A two-electron CdTe quantum dot in a magnetic field

Two electrons move in a continuous plane with ħω₀ = 10 meV of parabolic confinement and a perpendicular field of 2 T. CdTe is modelled by one band with m* = 0.096, dielectric constant 10.2 and |g*| = 1.6, taking 1 hartree = 27211.4 meV and μ_B = 0.057884 meV/T as exact. Is the ground state a singlet or a triplet?

Bounds on ε, on energies and on the fields at which levels change order are rounded outwards (lower ones down, upper ones up). Percentages come from the printed bounds.

In meV, ½ħω_c = 0.057884 × 2/0.096 = 1.205917, ħω = √(10² + 1.205917²) = 10.07245, and the effective hartree is 27211.4 × 0.096/10.2² = 25.10856. So the relative motion is p² + r²/4 + λ/r with λ = √(25.10856/10.07245) = 1.578859. If λ/r raises its lowest level of angular momentum m by ε, the energy is 10.07245(2 + m + ε) − 1.205917m, less 1.6 × 0.057884 × 2 = 0.185229 for the triplets of odd m. Only m ≥ 0 can win.

In the free state, Bazley gives ε ≥ min(λ/⟨r⟩, 2), and first order ε ≤ λ⟨r⟩/(2m + 1). The tangent 1/r ≥ 3/2a − r²/2a³ leaves an oscillator.
m | ⟨r⟩ | Bazley | a | tangent | first order
0 | √(π/2) | 1.259 | 1.8 | 1.3157 + 1(√0.4586 − 1), so 0.992 | 1.979
1 | (3/2)√(π/2) | 0.839 | 2.2 | 1.0765 + 2(√0.7034 − 1), so 0.753 | 0.990
2 | (15/8)√(π/2) | 0.671 | 2.6 | 0.9109 + 3(√0.8203 − 1), so 0.628 | 0.743

Now let f be that state times n powers of r. Rayleigh–Ritz gives upper bounds, and the inner projection λ/r ≥ λ|g⟩⟨g|r|g⟩⁻¹⟨g|, on the functions g = (free Hamiltonian − energy)f, gives lower ones.
m | at λ = 0 | simple bounds | n = 8
0 | 20.145 | [32.826, 40.079] | [34.62286, 34.62287]
1 | 28.826 | [37.276, 38.798] | [38.06861, 38.06862]
2 | 37.878 | [44.636, 45.362] | [45.08974, 45.08975]
The tangent at a = 2.9 puts m = 3 above 52.086 even with the Zeeman term, and rises by about 8.2 for each further m. So the ground state is the m = 0 singlet, with the m = 1 triplet 3.44574 to 3.44576 meV higher. Of the listed m, the simple bounds would leave m = 0 and 1 open.

The first five m have these energies at other fields, where a higher m may lie lower.
B (T) | ħω | λ | m = 0 | m = 1 | m = 2 | m = 3 | m = 4
0 | √(100 + 0²) = 10.00 | 1.585 | [34.413, 34.414] | [39.206, 39.207] | [47.184, 47.185] | [56.072, 56.073] | [65.349, 65.350]
0.5 | √(100 + 0.30148²) = 10.005 | 1.584 | [34.427, 34.428] | [38.874, 38.875] | [46.601, 46.602] | [55.146, 55.147] | [64.172, 64.173]
1 | √(100 + 0.6030²) = 10.02 | 1.583 | [34.466, 34.467] | [38.574, 38.575] | [46.058, 46.059] | [54.267, 54.268] | [63.052, 63.053]
3 | √(100 + 1.809²) = 10.16 | 1.572 | [34.881, 34.882] | [37.686, 37.687] | [44.276, 44.277] | [51.229, 51.230] | [59.132, 59.133]
4 | √(100 + 2.412²) = 10.29 | 1.562 | [35.239, 35.240] | [37.424, 37.425] | [43.613, 43.614] | [49.988, 49.989] | [57.500, 57.501]
6 | √(100 + 3.618²) = 10.63 | 1.537 | [36.236, 36.237] | [37.243, 37.244] | [42.718, 42.719] | [48.028, 48.029] | [54.854, 54.855]

These selected pairs of levels provably change order:
m | n | between (T) | width/upper end | time
0 and 1 | 2 | 7.76 and 7.94 | 2.3% | 0.30 s
0 and 1 | 3 | 7.8211 and 7.8242 | 0.040% | 0.25 s
0 and 1 | 4 | 7.82170 and 7.82184 | 0.0018% | 0.23 s
0 and 1 | 6 | 7.82172 and 7.82173 | 0.00013% | 0.27 s
1 and 3 | 8 | 32.01489 and 32.01490 | 3.1×10⁻⁵% | 0.29 s